The C2–C3 spin correlation in bromobenzene from density matrices under an energy cap

Bromobenzene, C₆H₅Br, is the planar ring C(Br)–CH–CH–CH–CH–CH, numbered 1 to 6 in that order, with Br7 on C1. The ring atoms lie on a circle in the yz plane, with z pointing from its centre to C1 and numbers increasing from +z towards +y, and outside bonds are radial. Its bonds, and their symmetric copies, are C1–C2 = 1.40, C2–C3 = 1.40, C3–C4 = 1.40, C1–Br7 = 1.91 and C–H = 1.09 Å. Ĥ is the Coulomb Hamiltonian of 8 π electrons (68 more are frozen) in 7 orbitals: π₁² π₂² π₃² π₄² of Hartree–Fock (RHF) in cc-pVDZ, and the 3 virtual π combinations closest to the STO-3G space. Its rounded integrals define a finite-basis problem, not the continuum one. Energies are in mEh, with totals counted from E(RHF) = −2802.522 Eh. The Fock levels are π₁ −528 (24% on C1), π₂ −436 (67% on Br7), π₃ −350, π₄ −333 (26% on C4), π₅ 217, π₆ 224 and π₇ 445. Percentages are uncertified weights of orbitals on atoms and, below, of vectors in excitations i → a of the RHF determinant (only the largest are listed).

ψ is the lowest of 260 ¹A₁ states (in C₂v), and A is the C2–C3 spin correlation, the scalar product of the π spins on the two atoms, averaged over its C₂v images. Operators are projected on these states. Atomic orbitals are the valence STO-3G functions, projected on the active orbitals and Löwdin-orthogonalized. Enclose ⟨A⟩ in ψ by semidefinite programs over the 365 elements of the one- and two-electron density matrices, given the electron number N, the spin S and an upper bound U on the energy. Bounds are rounded outwards. Widths are taken from the printed bounds; other table entries, intermediate steps and diagnostics use unrounded values.

On the ¹A₁ states, verified factorizations give A₋ = −0.75 ≤ A ≤ A₊ = 0.25. Every state has ⟨O†O⟩ ≥ 0 for O ~ aa (D), a†a† (Q) and a†a (G), and ⟨O†O + OO†⟩ ≥ 0 for aaa (T1) and a†aa (T2). For O ~ a†a that keep its spin and spatial symmetry, the eigenstate ψ also obeys 11 Brillouin equations ⟨[Ĥ, O]⟩ = 0 (B) and, being the lowest, stability, ⟨[O†, [Ĥ, O]]⟩ ≥ 0 (St). So ⟨A⟩ lies between the extremes of A over all density matrices that pass these tests and have ⟨Ĥ⟩ ≤ U; no gap is needed. With U = −67.15, from full CI, verified dual solutions give these intervals, whose widths are in units of 0.0770, the distance from RHF's −0.1676 to the uncertified true −0.2446:
conditions | largest block | seconds | energy ≥ | ⟨A⟩ | width
D and occupations ≤ 2 | 18 | 0.19 | −1758 | [−2.70, 1.21] | 51
DQ | 18 | 0.29 | −301 | [−0.81, 0.21] | 13
DQG | 29 | 0.62 | −79 | [−0.33, −0.17] | 2.1
DQG + B | 29 | 0.65 | −79 | [−0.33, −0.18] | 1.9
DQG + T1 + T2 | 185 | 18 | −67.50 | [−0.259, −0.231] | 0.36
DQG + T1 + T2 + B | 185 | 18 | −67.50 | [−0.257, −0.233] | 0.31

B removes 6.2% of the DQG width. It cannot raise the energy bound, since the relaxed set is closed under orbital rotations. T1 and T2 take the distance from that bound to U from 11.85 to 0.35, for which a square-root law predicts a width of 0.16×√(0.35/11.85) ≈ 0.027; it is 0.028. Keeping occupations between 0 and 2, DQG + B gives [−0.34, −0.16] without D, [−0.34, −0.16] without Q and [−0.80, 0.21] without G.

On states of this N and S, with the squares O†O sorted by O's spin, the DQG certificates read, with rounded multipliers, A + 0.33 ⪰ 0.00331(U − Ĥ) + squares, whose mean in ψ includes 42% from triplet G, 30% from singlet G and 14% from singlet D; and −0.17 − A ⪰ 0.00402(U − Ĥ) + squares, whose mean in ψ includes 37% from triplet G, 27% from singlet G and 13% from triplet Q. DQG's extreme one-electron density matrices (uncertified) differ most in:
element | at the minimum | in ψ | at the maximum
π₁–π₅ | 0.088 | 0.003 | −0.085
π₄–π₇ | −0.081 | 0.0002 | 0.087
π₂–π₅ | −0.034 | 0.005 | 0.049
π₂–π₇ | −0.030 | 0.001 | 0.034
The minimum has |⟨[Ĥ, O]⟩| = 64 for the rotation of π₁ into π₅, and a violated doublet T2 condition, led by a†(π₅) a(π₇) a(π₃). The maximum has |⟨[Ĥ, O]⟩| = 55 for the rotation of π₁ into π₅, and a violated doublet T2 condition, led by a†(π₅) a(π₆) a(π₄).

Looser caps give these intervals, beside the extremes over genuine states under the same cap:
cap U | all ¹A₁ states (uncertified) | DQG | DQG + B | DQG + B + St
none | – | [A₋, A₊] | [A₋, A₊] | [A₋, A₊]
0 (RHF) | [−0.44, −0.07] | [−0.46, −0.03] | [−0.45, −0.05] | [−0.45, −0.05]
−63.1 (CISD) | [−0.290, −0.200] | [−0.35, −0.16] | [−0.34, −0.16] | [−0.34, −0.16]
−67.15 (full CI) | [−0.2463, −0.2429] | [−0.33, −0.17] | [−0.33, −0.18] | [−0.33, −0.18]

The RHF value, −0.1676, is first excluded by DQG, and DQG + T1 + T2 + B proves that correlation in this space lowers ⟨A⟩ by 0.065 to 0.090. ⟨A⟩ is negative, as DQG is the first to prove.